Blume–Emery–Griffiths model on the centred rectangular lattice, with J₁, J₂, K₁, h and D

The infinite centred rectangular lattice consists of the integer points (x, y) with x + y even, with metric R² = x² + 2y². Each site has a spin S = 0 or ±1, and H = Σ J SᵢSⱼ + Σ K Sᵢ²Sⱼ² + Σ D Sᵢ² − Σ h Sᵢ, counting each pair once, with couplings labelled by symmetry class.

class | R² | example | pairs per site
1 | 3 | (0,0) to (1,1) | 2
2 | 4 | (0,0) to (2,0) | 1

Bound the ground-state energy per site, E₀, for (J₁, J₂, K₁, h, D) = (5, 4, 3, 34, 1), (4, 4, −2, 7, 4), (−10, 7, 9, 3, 2), (3, 2, 2, 7, 2), (3, 3, 1, 1, 2), (10, 2, 2, 30, −1) and (3, 2, 3, 3, −1).

With spatial averages M = ⟨S⟩, Q = ⟨S²⟩, C = ⟨SᵢSⱼ⟩ and X = ⟨Sᵢ²Sⱼ²⟩, the energy per site is E = 2J₁C₁ + J₂C₂ + 2K₁X₁ − hM + DQ. An inequality that holds in every state of a small cluster can be averaged over all the cluster's symmetry images. That makes it a linear constraint on these moments in any configuration, periodic or not. Below, a, b, c, … are the values on a cluster's sites, in order, and brackets give the classes of their pairs. Each step adds a constraint that the last optimum violates, and minimizes E again. The steps were picked from a wider search, with the final certificate known.

For (5, 4, 3, 34, 1), E = −34M + Q + 10C₁ + 4C₂ + 6X₁. Term by term, E ≥ −48 at the moments (M, Q, C₁, C₂, X₁) = (1, 0, −1, −1, 0).
On the site a (0,0), the integer N = a has ⟨N⟩ = M and ⟨N²⟩ = Q, so N(N−1) ≥ 0 gives L₁ = −M + Q ≥ 0. It was −1 at the last optimum; now linear programming gives E ≥ −47 at (1, 1, −1, −1, 0).
On (0,0), (1,1) [in class 1], (a+b−1)(a+b−2) ≥ 0 gives L₂ = 1 − 3M + Q + C₁ ≥ 0. It was −2; now E ≥ −27 at (1, 1, 1, −1, 0).
On (0,0), (2,0) [in class 2], (a+b−1)(a+b−2) ≥ 0 gives L₃ = 1 − 3M + Q + C₂ ≥ 0. It was −2; now E ≥ −73/3 at (1/3, 1, −1, −1, 0).
On the sites of L₂, (a+b)(a+b−1) ≥ 0 gives L₄ = −M + Q + C₁ ≥ 0. It was −1/3; now E ≥ −23 at (1/2, 1, −1/2, −1/2, 0).
On the sites of L₂, −a² − b² + a²b² ≥ −1 in all 3² states, so L₅ = 1 − 2Q + X₁ ≥ 0. It was −1; now E ≥ −17 at (1/2, 1, −1/2, −1/2, 1).
On the sites of L₃, −a − b + ab ≥ −1 in all 3² states, so L₆ = 1 − 2M + C₂ ≥ 0. It was −1/2; now E ≥ −33/2 at (1/2, 1/2, 0, 0, 0).
On the triangle a (0,0), b (2,0), c (1,1) [ac, bc in class 1; ab in 2], (a+b+c−1)(a+b+c−2) ≥ 0 gives L₇ = 2 − 9M + 3Q + 4C₁ + 2C₂ ≥ 0. It was −1; now E ≥ −46/3 at (2/3, 2/3, 1/3, 1/3, 1/3).
The certificate is E + 46/3 = (25/6)L₁ + (16/3)L₂ + 6L₅ + (5/3)L₆ + (7/6)L₇, in which no term is negative. From above, a search of periodic cells suggests S = 0 where x ≡ 0 mod 3; otherwise S = +1 (3-site cell). Per cell SᵢSⱼ sums to 2 over 6 and 1 over 3 pairs, which matches the optimum, so E₀ = −46/3.
Relative to the ordering energy (a uniformly random configuration’s energy minus this one’s), 10/3 + 46/3 = 56/3, the gap went 175%, 170%, 63%, 48%, 41%, 8.9%, 6.3%, 0, and dropping one constraint reopens it to 1.5% (L₁), 14% (L₂), 26% (L₅) or 6.3% (L₇). Dropping just L₆ costs nothing. For general couplings the multipliers are (2J₂ + 28K₁ + 7D − 8J₁ − h)/6 on L₁, (2h − 2J₁ − 4J₂ − 8K₁ − 2D)/3 on L₂, 2K₁ on L₅, (J₂ + h − 4J₁ − 4K₁ − D)/3 on L₆ and (4J₁ + 2J₂ + 4K₁ − h + D)/6 on L₇. Varying h alone, the proof holds for 29 ≤ h ≤ 41. Below 29 the structure is beaten by S = +1 where x ≡ 0 mod 2; otherwise S = 0 (2-site cell), with moments (1/2, 1/2, 0, 1/2, 0). Above 41 it is beaten by S = +1 everywhere, with moments (1, 1, 1, 1, 1).

For (4, 4, −2, 7, 4), E = −7M + 4Q + 8C₁ + 4C₂ − 4X₁. With L₁ to L₇, E ≥ −23/2 at (−1/6, 5/6, −1, −1, 1).
On the sites of L₇, (a+b+c)(a+b+c−1) ≥ 0 gives L₈ = −3M + 3Q + 4C₁ + 2C₂ ≥ 0. It was −3; now E ≥ −19/3 at (1/3, 1, −2/3, 1/3, 1).
The certificate is E + 19/3 = (1/6)L₇ + (11/6)L₈ + 2(1 − Q) + 4(1 − X₁). Take S = −1 where x ≡ 0 mod 3; otherwise S = +1 (3-site cell). Per cell SᵢSⱼ sums to −2 over 6 and −1 over 3 pairs, and the moments are (1/3, 1, −1/3, −1/3, 1), so E₀ = −19/3.
Relative to the ordering energy, 8/9 + 19/3 = 65/9, the gap went 72%, 0, and dropping one constraint reopens it to 2.8% (L₇) or 72% (L₈). The simpler choice of S = −1 where x ≡ 0 mod 2; otherwise S = +1 (2-site cell) has moments (0, 1, −1, 1, 1), so the certificate's nonzero terms are L₇ = 3 and L₈ = 1, and it lies (1/6)·3 + (11/6)·1 = 7/3 above the lower bound.

For (−10, 7, 9, 3, 2), E = −3M + 2Q − 20C₁ + 7C₂ + 18X₁. With L₁ to L₈, E ≥ −27 at (0, 0, 1, −1, 0).
On the sites of L₃, (a+b)(a+b−1) ≥ 0 gives L₉ = −M + Q + C₂ ≥ 0. It was −1; now E ≥ −49/2 at (−1/2, 1/2, 1, −1, 0).
On the sites of L₂, −ab + a²b² ≥ 0 in all 3² states, so L₁₀ = −C₁ + X₁ ≥ 0. It was −1; now E ≥ −7 at (0, 1, 1, −1, 1).
On the sites of L₇, (3a+3b−c)(3a+3b−c−1) ≥ 0 gives L₁₁ = −5M + 19Q − 12C₁ + 18C₂ ≥ 0. It was −11; now E ≥ −96/31 at (11/31, 1, 1, −9/31, 1).
On the sites of L₇, (2a+2b−c)(2a+2b−c−1) ≥ 0 gives L₁₂ = −3M + 9Q − 8C₁ + 8C₂ ≥ 0. It was −74/31; now E ≥ −11/4 at (1/20, 11/20, 1/10, −1/2, 1/10).
On the sites of L₇, a² + b² + 2ab − ac − bc ≥ 0 in all 3³ states, so L₁₃ = Q − C₁ + C₂ ≥ 0. It was −1/20; now E ≥ −13/5 at (1/5, 3/5, 1/5, −2/5, 1/5).
The certificate is E + 13/5 = (13/5)L₅ + (12/5)L₉ + (77/5)L₁₀ + (1/5)L₁₂ + 3L₁₃. Take S = −1 where x ≡ 0 mod 5; S = +1 for 2, 3; otherwise S = 0 (5-site cell). Per cell SᵢSⱼ sums to 2 over 10 and −2 over 5 pairs, which matches the optimum, so E₀ = −13/5.
Relative to the ordering energy, 28/3 + 13/5 = 179/15, the gap went 204%, 184%, 37%, 4.2%, 1.3%, 0, and dropping one constraint reopens it to 20% (L₅), 3.1% (L₉), 113% (L₁₀), 0.56% (L₁₂) or 1.3% (L₁₃). As X₁ = 1/5 − (1/5)L₅ + (6/5)L₉ + (6/5)L₁₀ − (2/5)L₁₂ + 2L₁₃, any configuration within ε of E₀ has 1/5 − 2ε ≤ X₁ ≤ 1/5 + (2/3)ε.

For (3, 2, 2, 7, 2), E = −7M + 2Q + 6C₁ + 2C₂ + 4X₁. With L₁ to L₁₃, E ≥ −13/6 at (1/3, 1/2, −1/6, 1/12, 0).
On the sites of L₂, ab + a²b² ≥ 0 in all 3² states, so L₁₄ = C₁ + X₁ ≥ 0. It was −1/6; now E ≥ −25/14 at (5/14, 1/2, 0, −1/7, 0).
On the sites of L₇, −2a − 2b − c − c² + 2ab + ac + bc + a²c² + b²c² ≥ −2 in all 3³ states, so L₁₅ = 2 − 5M − Q + 2C₁ + 2C₂ + 2X₁ ≥ 0. It was −4/7; now E ≥ −5/3 at (1/3, 1/3, 0, 0, 0).
The certificate is E + 5/3 = L₁ + (4/3)L₄ + (1/6)L₈ + (7/3)L₁₄ + (5/6)L₁₅. Take S = +1 where x ≡ 0 mod 3; otherwise S = 0 (3-site cell). Per cell SᵢSⱼ sums to 0 over 6 and 0 over 3 pairs, which matches the optimum, so E₀ = −5/3.
Relative to the ordering energy, 28/9 + 5/3 = 43/9, the gap went 10%, 2.5%, 0, and dropping one constraint reopens it to 7.0% (L₁₄) or 2.5% (L₁₅). Dropping just L₁, L₄ or L₈ costs nothing. For general couplings the multipliers are (J₂ + 4K₁ + 2D − 4J₁)/2 on L₁, (6J₁ − 6J₂ − 6K₁ + 2h − 2D)/3 on L₄, (3J₂ − h + D)/6 on L₈, (6K₁ − h + D)/3 on L₁₄ and (h − D)/6 on L₁₅. Varying J₂ alone, the proof holds for 5/3 ≤ J₂ ≤ 8/3. Below 5/3 the structure is beaten by S = +1 where x ≡ 0 mod 2; otherwise S = 0 (2-site cell), with moments (1/2, 1/2, 0, 1/2, 0).

For (3, 3, 1, 1, 2), E = −M + 2Q + 6C₁ + 3C₂ + 2X₁. With L₁ to L₁₅, E ≥ −4 at (−1, 1, −1, −1, 1).
On the sites of L₃, (a+b)(a+b+1) ≥ 0 gives L₁₆ = M + Q + C₂ ≥ 0. It was −1; now E ≥ −13/5 at (−3/5, 1, −1, −2/5, 1).
On the sites of L₇, (a+b+c)(a+b+c+1) ≥ 0 gives L₁₇ = 3M + 3Q + 4C₁ + 2C₂ ≥ 0. It was −18/5; now E ≥ −8/7 at (0, 4/7, −1/7, −4/7, 1/7).
On the sites of L₇, a² + b² + 2ab + ac + bc ≥ 0 in all 3³ states, so L₁₈ = Q + C₁ + C₂ ≥ 0. It was −1/7; now E ≥ −1 at (0, 2/3, −1/3, −1/3, 1/3).
The certificate is E + 1 = L₅ + (2/3)L₈ + L₁₄ + (1/3)L₁₇ + L₁₈. Take S = −1 where x ≡ 0 mod 3; S = +1 for 1; otherwise S = 0 (3-site cell). Per cell SᵢSⱼ sums to −2 over 6 and −1 over 3 pairs, which matches the optimum, so E₀ = −1.
Relative to the ordering energy, 20/9 + 1 = 29/9, the gap went 93%, 50%, 4.4%, 0, and dropping one constraint reopens it to 16% (L₅), 21% (L₈), 7.8% (L₁₄), 21% (L₁₇) or 4.4% (L₁₈). As M = −(1/6)L₈ + (1/6)L₁₇, any configuration within ε of E₀ has −(1/4)ε ≤ M ≤ (1/2)ε.

For (10, 2, 2, 30, −1), E = −30M − Q + 20C₁ + 2C₂ + 4X₁. With L₁ to L₁₈, E ≥ −41/2 at (1/2, 1, −1/2, 3/4, 1).
On the sites of L₂, −a − b + a² + b² + ab − a²b² ≥ 0 in all 3² states, so L₁₉ = −2M + 2Q + C₁ − X₁ ≥ 0. It was −1/2; now E ≥ −16 at (0, 1, −1, 1/2, 1).
On the sites of L₇, −a − b − 2c + 2c² + ab + 2ac + 2bc ≥ −1 in all 3³ states, so L₂₀ = 1 − 4M + 2Q + 4C₁ + C₂ ≥ 0. It was −1/2; now E ≥ −123/8 at (3/8, 5/8, −1/4, 1/4, 1/4).
On the sites of L₇, −2a − 2b − 3c + c² + 2ab + 3ac + 3bc + a²c² + b²c² ≥ −2 in all 3³ states, so L₂₁ = 2 − 7M + Q + 6C₁ + 2C₂ + 2X₁ ≥ 0. It was −1/2; now E ≥ −61/4 at (1/4, 3/4, −1/2, 1/2, 1/2).
The certificate is E + 61/4 = (53/4)L₅ + (11/8)L₁₄ + (89/8)L₁₉ + (3/2)L₂₀ + (1/4)L₂₁. Take S = −1 at (0,0); S = 0 at (0,2); otherwise S = +1, with periods (2,2), (2,−2) (4-site cell). Per cell SᵢSⱼ sums to −4 over 8 and 2 over 4 pairs, which matches the optimum, so E₀ = −61/4.
Relative to the ordering energy, 10/9 + 61/4 = 589/36, the gap went 32%, 4.6%, 0.76%, 0, and dropping one constraint reopens it to 33% (L₅), 29% (L₁₉), 4.6% (L₂₀) or 0.76% (L₂₁). Dropping just L₁₄ costs nothing. The simpler choice of S = −1 where x ≡ 0 mod 2; otherwise S = +1 (2-site cell) has moments (0, 1, −1, 1, 1), so the certificate's nonzero term is L₂₁ = 1, and it lies (1/4)·1 = 1/4 above the lower bound.

For (3, 2, 3, 3, −1), E = −3M − Q + 6C₁ + 2C₂ + 6X₁. With L₁ to L₂₁, E ≥ −16/9 at (1/9, 5/9, −1/9, −4/9, 1/9).
On a (−4,0), b (−2,0), c (0,0), d (2,0), e (4,0), f (−3,1), g (−1,1), k (1,1), l (3,1), add these lines, whose means follow the arrows:
  −2(a + e + f + l) − 4(b + c + d + g + k) → −28M
  −2(b² + c² + d² + f² + g² + k² + l²) → −14Q
  4(bg + cg + ck + dk) + 3(bf + dl) + af + el → 24C₁
  2(ab + bc + cd + de + fg + gk + kl) → 14C₂
  4(b²g² + c²g² + c²k² + d²k²) + 3(a²f² + b²f² + d²l² + e²l²) → 28X₁
Over 3⁹ states the least sum is −14, so L₂₂ = 7 − 14M − 7Q + 12C₁ + 7C₂ + 14X₁ ≥ 0. It was −4/3; now E ≥ −3/2 at (0, 1/2, 0, −1/2, 0).
The certificate is E + 3/2 = (1/24)L₅ + (1/12)L₉ + (73/24)L₁₄ + (11/24)L₁₈ + (5/24)L₂₂. Take S = −1 at (0,0); S = +1 at (0,2); otherwise S = 0, with periods (2,2), (2,−2) (4-site cell). Per cell SᵢSⱼ sums to 0 over 8 and −2 over 4 pairs, which matches the optimum, so E₀ = −3/2.
Relative to the ordering energy, 2 + 3/2 = 7/2, the gap went 7.9%, 0, and dropping one constraint reopens it to 40% (L₁₄), 1.6% (L₁₈) or 7.9% (L₂₂). Dropping just L₅ or L₉ costs nothing. The simpler choice of S = −1 where x ≡ 0 mod 3; S = +1 for 1; otherwise S = 0 (3-site cell) has moments (0, 2/3, −1/3, −1/3, 1/3), so the certificate's nonzero terms are L₉ = 1/3 and L₂₂ = 2/3, and it lies (1/12)·(1/3) + (5/24)·(2/3) = 1/6 above the lower bound.

The searches whose results were kept took 0.5 s.